Three electrons on a ring with two barriers

Three electrons (ħ = m = 1) move in the continuum on a ring of circumference 10, with −5 ≤ x ≤ 5, in the potential v(x) = χ[−1.5, −0.5] + 0.2χ[0.5, 1.5], where χ is 1 on its interval and 0 elsewhere. They have the softened Coulomb repulsion w(r) = 0.5/√(r² + 0.25) along the chord r = (10/π)|sin(πΔx/10)|. E is the lowest doublet without flux. What does a flux Φ of half a quantum do?

Bounds, including those on w and one-electron levels, are rounded outwards (lower ones down, upper ones up). Gaps come from the printed numbers.

The lowest one-electron levels are:
Φ | orbital | free wavenumber | energy to first order in v | certified at least
0 | 1 | 0 | 0 + 0.120 | 0.050
0 | 2, 3 | ±(1/5)π | 0.197 + 0.120 ± 0.079 | 0.232, 0.375
0 | 4, 5 | ±(2/5)π | 0.790 + 0.120 ± 0.082 | 0.828, 0.991
½ | 1, 2 | ±(1/10)π | 0.049 + 0.120 ± 0.106 | 0.059, 0.186
½ | 3, 4 | ±(3/10)π | 0.444 + 0.120 ± 0.073 | 0.493, 0.627
Dropping w gives E ≥ 2 × 0.050 + 0.232 = 0.332, and w ≥ w(10/π) ≥ 0.155 for each of three pairs raises that to 0.797.

A preliminary trial state gives E ≤ 1.16. Bazley's inequality w ≥ P[P(w + c)⁻¹P]⁻¹P − c holds for any projection P and shift c > 0. If P keeps the orbital products with energy under the cutoff 1.16 + 3c, all others stay at or above 1.16, and a finite matrix gives the bound. Projected singly, the pairs in the orbitals (1,1,2), even or odd under exchange, would trade means for harmonic means:
pair | number | ⟨w⟩ | 1/⟨1/(w + 0.2)⟩ − 0.2
(1,1) even | 1 | 0.380 | 0.303
(1,2) odd | 1.5 | 0.329 − 0.129 ≈ 0.200 | 0.191
(1,2) even | 0.5 | 0.329 + 0.129 ≈ 0.458 | 0.374
First order is about 0.332 + 0.380 + 1.5 × 0.200 + 0.5 × 0.458 ≈ 1.241. The cutoff 1.76 keeps 27 doublets and gives 1.140. The best trial state's main configurations in the first eight orbitals have these uncertified weights.
orbitals | energy | in that matrix's lowest state | in the best trial state
(1,1,2) | 2 × 0.050 + 0.232 = 0.332 | 0.8933 | 0.8676
(1,2,3) | 0.050 + 0.232 + 0.375 = 0.657 | 0.0592 | 0.0665
(2,3,3) | 0.232 + 2 × 0.375 = 0.982 | 0.0151 | 0.0204
(1,1,4) | 2 × 0.050 + 0.828 = 0.928 | 0.0077 | 0.0094
(1,1,3) | 2 × 0.050 + 0.375 = 0.475 | 0.0071 | 0.0082
(1,2,5) | 0.050 + 0.232 + 0.991 = 1.273 | 0.0049 | 0.0067
(1,3,4) | 0.050 + 0.375 + 0.828 = 1.253 | 0.0047 | 0.0064
all others | – | 0.0080 | 0.0148

Rayleigh–Ritz gives upper bounds, and gaps are relative to w's effect, 0.826.
c | cutoff | states | lower | upper | gap | time
0.2 | 1.76 | 27 | 1.140 | 1.167 | 3.3% | 30 ms
0.7 | 3.26 | 80 | 1.1540 | 1.1590 | 0.61% | 30 ms
2 | 7.16 | 282 | 1.15727 | 1.15799 | 0.087% | 60 ms
5 | 16.16 | 986 | 1.157755 | 1.157832 | 0.0093% | 0.44 s
At the fixed cutoff 7.16, c = 0.1 gives 1.15516, c = 1 gives 1.15683, c = 2 gives 1.15727 and c = 2.2 gives only the omitted states' 7.16 − 3 × 2.2 = 0.56. Altogether 1.157755 ≤ E ≤ 1.157832.

The same method encloses the other states.
state | bound without w | main orbitals and weight | lower | upper | minus E
lowest quartet at Φ = 0 | 0.657 | (1,2,3), 99% | 1.292435 | 1.292454 | [0.134603, 0.134699]
lowest doublet at Φ = ½ | 0.304 | (1,1,2), 88% | 1.127260 | 1.127295 | [−0.030572, −0.030460]
lowest quartet at Φ = ½ | 0.738 | (1,2,3), 99% | 1.372575 | 1.372589 | [0.214743, 0.214834]
The flux lowers the ground state by between 0.030460 and 0.030572. The ground state is a doublet at both fluxes.

Other repulsions give:
w | ground state at Φ = 0 | at Φ = ½ | shift
0.05/√(r² + 0.25) | doublet [0.42361, 0.42363] | doublet [0.39553, 0.39556] | [−0.02810, −0.02805]
0.125/√(r² + 0.25) | doublet [0.55490, 0.55496] | doublet [0.52619, 0.52626] | [−0.02877, −0.02864]
0.25/√(r² + 0.25) | doublet [0.76497, 0.76513] | doublet [0.73550, 0.73566] | [−0.02963, −0.02931]
0.75/√(r² + 0.25) | doublet [1.52206, 1.52237] | doublet [1.49070, 1.49100] | [−0.03167, −0.03106]